Handy–Bessis bounds for the potential 2r² inside a hard wall at r = 2 (three dimensions, ℓ = 3)

A particle in three dimensions has H = p² + V(r) inside a hard wall at r = 2, with V = 2r² and ħ = 2m = 1. Its angular momentum is ℓ = 3. Bound the lowest level of this sector, E₀.

Bounds, including derived ones, are rounded outwards (lower ones down, upper ones up). Widths come from the printed numbers.

The reduced radial function u obeys −u″ + Uu = Eu, with U = 12r⁻² + 2r², and vanishes at the origin like r⁴. The lowest state has no node, so μₜ = ∫rᵗ Gu dr, with G = r⁴, are the moments of a positive measure. For a test function Gh, (H − E)Gh = GR with
  R = −h″ − 8r⁻¹h′ + (2r² − E)h.
At E = E₀, ∫GRu dr = −σh(2), where σ = r⁴ |u′| at r = 2. Taking h = rᵗ gives
  2μₜ₊₂ − Eμₜ − t(t + 7)μₜ₋₂ + σ·2ᵗ = 0
With μ₀ = 1, in terms of E, μ₁, μ₋₁ and μ₂,
  σ = E − 2μ₂
  μ₃ = −E + 0.5Eμ₁ + 4μ₋₁ + 2μ₂
  μ₄ = 9 − 2E + 4μ₂ + 0.5Eμ₂
  μ₅ = −4E − 0.5E² + 15μ₁ + 0.25E²μ₁ + 2Eμ₋₁ + 8μ₂ + Eμ₂

Their Hankel matrix must be positive, also when weighted by 2r⁻¹ − 1. For instance,
  μ₁μ₃ − μ₂² = −Eμ₁ + 0.5Eμ₁² + 2μ₁μ₂ + 4μ₁μ₋₁ − μ₂² ≥ 0
  μ₂μ₄ − μ₃² = −E² + E²μ₁ + 9μ₂ + 2Eμ₂ + 8Eμ₋₁ − 0.25E²μ₁² − 2Eμ₁μ₂ − 4Eμ₁μ₋₁ + 0.5Eμ₂² − 16μ₂μ₋₁ − 16μ₋₁² ≥ 0
Where that fails, some h has R > 0 and is not negative at a wall, which the integral above forbids at E₀. At E = 13,
  h = r² − 4.7r + 5.44
  h′ = 2r − 4.7
  h″ = 2
  R = 2r⁴ − 9.4r³ − 2.12r² + 61.1r − 88.72 + 37.6r⁻¹
R is positive for 0 < r < 2, with minimum 0.45 at r ≈ 1.03. As h > 0 too, the local energy E + R/h exceeds E, and E₀ > 13 (Barta).
At E = 15.7,
  h = −r⁴ + 31r² − 95.77r + 83.543
  h′ = −4r³ + 62r − 95.77
  h″ = −12r² + 62
  R = −2r⁶ + 77.7r⁴ − 191.54r³ − 275.614r² + 1503.589r − 1869.6251 + 766.16r⁻¹
R is positive for 0 < r < 2, with minimum 0.053 at r ≈ 1.29. Also h > 0, so E₀ > 15.7.
At E = 16.8,
  h = r⁴ − 6r³ + 11r² − 3.54r − 4.918
  h′ = 4r³ − 18r² + 22r − 3.54
  h″ = 12r² − 36r + 22
  R = 2r⁶ − 12r⁵ + 5.2r⁴ + 93.72r³ − 238.636r² + 239.472r − 115.3776 + 28.32r⁻¹
R is positive for 0 < r < 2, with minimum 0.030 at r ≈ 1.44. Here h(2) = 0.002, and h changes sign just inside the wall. Kept only where h < 0, so that hR < 0, the test function is a trial state of energy below E, so E₀ < 16.8.
At E = 16,
  h = −r⁶ − 100r⁵ + 950r⁴ − 3253r³ + 4705r² − 1868r − 995.99
  h′ = −6r⁵ − 500r⁴ + 3800r³ − 9759r² + 9410r − 1868
  h″ = −30r⁴ − 2000r³ + 11400r² − 19518r + 9410
  R = −2r⁸ − 200r⁷ + 1916r⁶ − 4906r⁵ − 5712r⁴ + 54312r³ − 119071.98r² + 127478r − 68754.16 + 14944r⁻¹
R is positive for 0 < r < 2, with minimum 0.25 at r ≈ 1.43. Here h(2) = 0.01, and h changes sign just inside the wall, so E₀ < 16.
The table has the best bounds found as more moments are used, each with an exactly checked h. Diagonalization guides the search for E. The interval's width is relative to the first excitation energy in this sector, E₁ − E₀ ≈ 14.4.

moments up to | matrix size | E₀ | width | seconds
r² | 2 | ≥ −0.1 | — | 0.05
r⁴ | 3 | ≥ 13.9 | — | 0.07
r⁶ | 4 | [15.79, 16.6] | 0.056 | 0.07
r⁸ | 5 | [15.943, 15.996] | 0.0037 | 0.08
r¹⁰ | 6 | [15.98244, 15.9845] | 1.4×10⁻⁴ | 0.1
r¹² | 7 | [15.982876, 15.982933] | 4.0×10⁻⁶ | 0.2
r¹⁴ | 8 | [15.9829192, 15.9829204] | 8.3×10⁻⁸ | 0.2

With moments up to r⁶: without the matrix weighted by 2r⁻¹ − 1, only E₀ ≥ 4.9 is found.

E₀ is concave in the coefficient of r² in V, with slope ⟨r²⟩. The same method gives E₀ ≥ 14.875947 at 1.4 and E₀ ≥ 17.067607 at 2.6. The chords to E₀ ≤ 15.9829204 at 2 put ⟨r²⟩ in [1.807, 1.845], and diagonalization gives 1.826.

Let E* be the lowest level for ℓ = 4. With test functions r⁵ h, and now μₜ = ∫rᵗ r⁵ u dr and σ = r⁵ |u′| at r = 2,
  R = −h″ − 10r⁻¹h′ + (2r² − E)h
  2μₜ₊₂ − Eμₜ − t(t + 9)μₜ₋₂ + σ·2ᵗ = 0
  σ = E − 2μ₂
  μ₃ = −E + 0.5Eμ₁ + 5μ₋₁ + 2μ₂
  μ₄ = 11 − 2E + 4μ₂ + 0.5Eμ₂
At E = 20.5,
  h = −r⁴ + 30r² − 90.6r + 77.206
  h′ = −4r³ + 60r − 90.6
  h″ = −12r² + 60
  R = −2r⁶ + 80.5r⁴ − 181.2r³ − 408.588r² + 1857.3r − 2242.723 + 906r⁻¹
R is positive for 0 < r < 2, with minimum 0.080 at r ≈ 1.86. Also h > 0, so E* > 20.5.
At E = 22,
  h = r⁴ − 6r³ + 11r² − 3.64r − 4.719
  h′ = 4r³ − 18r² + 22r − 3.64
  h″ = 12r² − 36r + 22
  R = 2r⁶ − 12r⁵ + 124.72r³ − 303.438r² + 296.08r − 138.182 + 36.4r⁻¹
R is positive for 0 < r < 2, with minimum 0.032 at r ≈ 1.54. Here h(2) = 0.001, and h changes sign just inside the wall, so E* < 22.
Moments up to r¹⁴ put E* in [20.8445854, 20.8445860], and E* − E₀ in [4.8616650, 4.8616668].